The hyperfine ground state of a colour centre with 13 nuclei

A spin 1, S₁, has H = Σ A S₁·I (model values, MHz) with 1 × ¹³C (I = 1/2, A = 15), 6 × ¹³C (I = 1/2, A = 6), 3 × ¹³C (I = 1/2, A = 5), 2 × ¹³C (I = 1/2, A = 2) and 1 × ¹⁴N (I = 1, A = −30). Bound the lowest energy E₀.

Bounds are rounded outwards (lower ones down, upper ones up), term by term in the sums for δ. Errors come from the printed bounds.

E₀ is at least the sum of the minima of H's parts, and for spins a ≤ b a dot product lies between −a(b+1) and ab. Nucleus by nucleus, E₀ ≥ −15×(1/2)×(1 + 1) − 6×6×(1/2)×(1 + 1) − 3×5×(1/2)×(1 + 1) − 2×2×(1/2)×(1 + 1) − 30×1×1 = −100.

Call the groups' total spins S₂ to S₆. A star of bonds has no sign problem, so by Perron–Frobenius the ground state has each at its largest size, K = 1/2 for S₂, 6×1/2 = 3 for S₃, 3×1/2 = 3/2 for S₄, 2×1/2 = 1 for S₅ and 1 for S₆. Lieb–Mattis gives its total spin, S = |1/2 + 3 + 3/2 + 1 − 1 − 1| = 4. The collinear state gives E₀ ≤ −1×(15×1/2 + 6×3 + 5×3/2 + 2×1 + 30×1) = −65, and group by group E₀ ≥ −15×(1/2)×(1 + 1) − 6×1×(3 + 1) − 5×1×(3/2 + 1) − 2×1×(1 + 1) − 30×1×1 = −85.5.

Slice the couplings into nested layers, each with one coupling to a sum of spins S(…):
  9 S₁·S₂ ≥ −9×(1/2)×(1 + 1) = −9
  S₁·S(2,3) ≥ −1×1×(7/2 + 1) = −4.5
  3 S₁·S(2,3,4) ≥ −3×1×(5 + 1) = −18
  2 S₁·S(2,3,4,5) ≥ −2×1×(6 + 1) = −14
  −30 S₁·S₆ ≥ −30×1×1 = −30
So E₀ ≥ −75.5.

The negative couplings give at least −30, and the positive ones can be treated better. Split S₁ into 2 spins 1/2, and minimize each alone. For spin 1/2 and A > 0 the ground state has every group up and the central spin down, mixed with single flip-flops. Its energy is −ΣAK/2 − δ, where the secular equation reads δ = Σ A²K/(2ΣAK + 2δ − A). Here 2ΣAK = 70 and A²K = 15²×1/2 = 112.5, 6²×3 = 108, 5²×3/2 = 37.5, 2²×1 = 4. The right side falls with δ, so upper and lower bounds alternate, starting from half the largest A:
  δ ≤ 7.5 gives δ ≥ 112.5/70 + 108/79 + 37.5/80 + 4/83 ≥ 1.607 + 1.367 + 0.468 + 0.048 = 3.49
  δ ≥ 3.49 gives δ ≤ 112.5/61.98 + 108/70.98 + 37.5/71.98 + 4/74.98 ≤ 1.816 + 1.522 + 0.521 + 0.054 = 3.913
  δ ≤ 3.913 gives δ ≥ 112.5/62.826 + 108/71.826 + 37.5/72.826 + 4/75.826 ≥ 1.7906 + 1.5036 + 0.5149 + 0.0527 = 3.8618
  δ ≥ 3.8618 gives δ ≤ 112.5/62.7236 + 108/71.7236 + 37.5/72.7236 + 4/75.7236 ≤ 1.7936 + 1.5058 + 0.5157 + 0.0529 = 3.868
So E₀ ≥ −30 − 2×(70/4 + 3.868) = −72.736.

From above, couple spins of sizes a and b to c (a ⊗ b → c), step by step. In a coupled state Sᵢ acts as gᵢS(X) (projection theorem), with g = 1 at first. Joining X to Y adds the energy G times the product S(X)·S(Y), where G = Σ A gᵢgⱼ over the bonds between them:
  Align S(1,6) to 2: g = 1/2, inner bonds −30×1 = −30.
  Align S(2,3,4) to 5: g = 1/10 for spin 1/2, 3/10 for spin 3/2 and 3/5 for spin 3.
  S(1,6) with S(2,3,4), 2 ⊗ 5 → 3: product (12 − 6 − 30)/2 = −12, G = 15×(1/10)×(1/2) + 6×(1/2)×(3/5) + 5×(3/10)×(1/2) = 3.3, energy −39.6; g scales by (6 − 12)/12 = −1/2 and 3/2.
  S(1,2,3,4,6) with S₅, 3 ⊗ 1 → 4: product (20 − 12 − 2)/2 = 3, G = 2×(−1/4) = −0.5, energy −1.5.
So E₀ ≤ −30 − 39.6 − 1.5 = −71.1, with S = 4.

Diagonalizing 86 states certifies −72.040 ≤ E₀ ≤ −72.039 MHz. Measured from the upper end, and relative to the 7.039 that it gains below the collinear state, the errors are 397% for nuclei, 191% for groups, 49% for layers, 9.9% for δ and 13% for the coupled state. At total Sᶻ = 4, ⟨Sᶻ⟩ ≈ −0.765 for S₁, 0.391 for S₂, 2.757 for S₃, 1.407 for S₄, 0.987 for S₅ and −0.778 for S₆, which add up to it apart from rounding.